Ising model on the centred rectangular lattice, with J₁, J₃ and Y

The infinite centred rectangular lattice consists of the integer points (x, y) with x + y even, with metric R² = x² + 2y². Each site has a spin σ = ±1, and H = Σ J σᵢσⱼ + Σ Y σᵢσⱼσₖσₗ, counting each pair once, with couplings labelled by symmetry class. Y acts on every image of the parallelogram (1,−1), (0,0), (1,1), (0,2) (2 per site).

class | R² | example | pairs per site
1 | 3 | (0,0) to (1,1) | 2
3 | 8 | (0,0) to (0,2) | 1

Bound the ground-state energy per site, E₀, for (J₁, J₃, Y) = (2, 2, 1), (−5, 2, 2), (3, 1, 2) and (3, −1, 1).

With spatial averages C = ⟨σᵢσⱼ⟩ and U = ⟨σᵢσⱼσₖσₗ⟩, the energy per site is E = 2J₁C₁ + J₃C₃ + 2YU. An inequality that holds in every state of a small cluster can be averaged over all the cluster's symmetry images. That makes it a linear constraint on these moments in any configuration, periodic or not. Below, a, b, c, … are the values on a cluster's sites, in order, and brackets give the classes of their pairs. Each step adds a constraint that the last optimum violates, and minimizes E again. The steps were picked from a wider search, with the final certificate known.

For (2, 2, 1), E = 4C₁ + 2C₃ + 2U. Term by term, E ≥ −8 at the moments (C₁, C₃, U) = (−1, −1, −1).
On the triangle a (0,0), b (1,1), c (0,2) [ab, bc in class 1; ac in 3], ⟨(a+b+c)²⟩ = 3 + 4C₁ + 2C₃ ≥ 1, as the sum is odd, so L₁ = 1 + 2C₁ + C₃ ≥ 0. It was −2 at the last optimum; now linear programming gives E ≥ −4 at (−1, 1, −1).
On the parallelogram a (1,−1), b (0,0), c (1,1), d (0,2), add these lines, whose means follow the arrows:
  ab + cd → 2C₁
  abcd → U
Over 2⁴ states the least sum is −1, so L₂ = 1 + 2C₁ + U ≥ 0. It was −2, but (0, −1, −1) still reaches −4.
On the sites of L₂, add:
  ac + bd → 2C₃
  abcd → U
Over 2⁴ states the least sum is −1, so L₃ = 1 + 2C₃ + U ≥ 0. It was −2; now E ≥ −8/3 at (−1/3, −1/3, −1/3).
The certificate is E + 8/3 = (2/3)L₁ + (4/3)L₂ + (2/3)L₃, in which no term is negative. From above, a search of periodic cells suggests σ = −1 only where y ≡ 0 mod 3 (3-site cell). Per cell 4 of 6 and 2 of 3 pairs are antiparallel, which matches the optimum, so E₀ = −8/3.
Relative to the ordering energy (a uniformly random configuration’s energy minus this one’s), 8/3, the gap went 200%, 50%, 50%, 0, and dropping one constraint reopens it to 50% (L₁), 50% (L₂) or 50% (L₃). For general couplings the multipliers are (2J₁ + J₃ − 4Y)/3 on L₁, (J₁ − J₃ + 4Y)/3 on L₂ and (J₃ + 2Y − J₁)/3 on L₃. Varying J₃ alone, the proof holds for 0 ≤ J₃ ≤ 6. Below 0 the structure is beaten by σ = −1 only where x ≡ 0 mod 2 (2-site cell), with moments (−1, 1, 1). Above 6 it is beaten by σ = −1 only where x − y ≡ 0 mod 4 (2-site cell), with moments (0, −1, 1).

For (−5, 2, 2), E = −10C₁ + 2C₃ + 4U. With L₁ to L₃, E ≥ −14 at (1, 0, −1).
On the sites of L₁, (a−b+c)² ≥ 1 gives L₄ = 1 − 2C₁ + C₃ ≥ 0. It was −1; now E ≥ −12 at (1, 1, −1).
On the sites of L₂, add:
  −(ab + cd) → −2C₁
  abcd → U
Over 2⁴ states the least sum is −1, so L₅ = 1 − 2C₁ + U ≥ 0. It was −2; now E ≥ −16/3 at (1/3, −1/3, −1/3).
The certificate is E + 16/3 = (1/3)L₃ + (4/3)L₄ + (11/3)L₅. Take σ = −1 only where y ≡ 0, 1, 2 mod 6 (6-site cell). Per cell 4 of 12 and 4 of 6 pairs are antiparallel, which matches the optimum, so E₀ = −16/3.
Relative to the ordering energy, 16/3, the gap went 163%, 125%, 0, and dropping one constraint reopens it to 13% (L₃), 50% (L₄) or 125% (L₅). As C₃ = −1/3 + (1/3)L₃ + (1/3)L₄ − (1/3)L₅, any configuration within ε of E₀ has −1/3 − (1/11)ε ≤ C₃ ≤ −1/3 + ε.

For (3, 1, 2), E = 6C₁ + C₃ + 4U. With L₁ to L₅, E ≥ −4 at (0, 0, −1).
The certificate is E + 4 = 3L₂ + (1/2)L₃ + (1/2)(1 + U). Take σ = +1 only at (0,0), with periods (2,2), (2,−2) (4-site cell). Per cell 4 of 8 and 2 of 4 pairs are antiparallel, which matches the optimum, so E₀ = −4.
Relative to the ordering energy, 4, dropping one constraint reopens the gap to 125% (L₂) or 25% (L₃). The simpler choice of σ = −1 only where y ≡ 0 mod 3 (3-site cell) has moments (−1/3, −1/3, −1/3), so the certificate's nonzero term is 1 + U = 2/3, and it lies (1/2)·(2/3) = 1/3 above the lower bound.

For (3, −1, 1), E = 6C₁ − C₃ + 2U. With L₁ to L₅, E ≥ −5 at (−1, 1, 1).
The certificate is E + 5 = 2L₂ + 2(1 + C₁) + (1 − C₃). Take σ = −1 only where x ≡ 0 mod 2 (2-site cell). Per cell 4 of 4 and 0 of 2 pairs are antiparallel, which matches the optimum, so E₀ = −5.
Relative to the ordering energy, 5, dropping one constraint reopens the gap to 80% (L₂). For general couplings the multipliers are 2Y on L₂, 2J₁ − 4Y on (1 + C₁) and −J₃ on (1 − C₃). Varying J₃ alone, the proof holds for J₃ ≤ 0.

The searches whose results were kept took 0.03 s, with candidate clusters and inequalities already listed.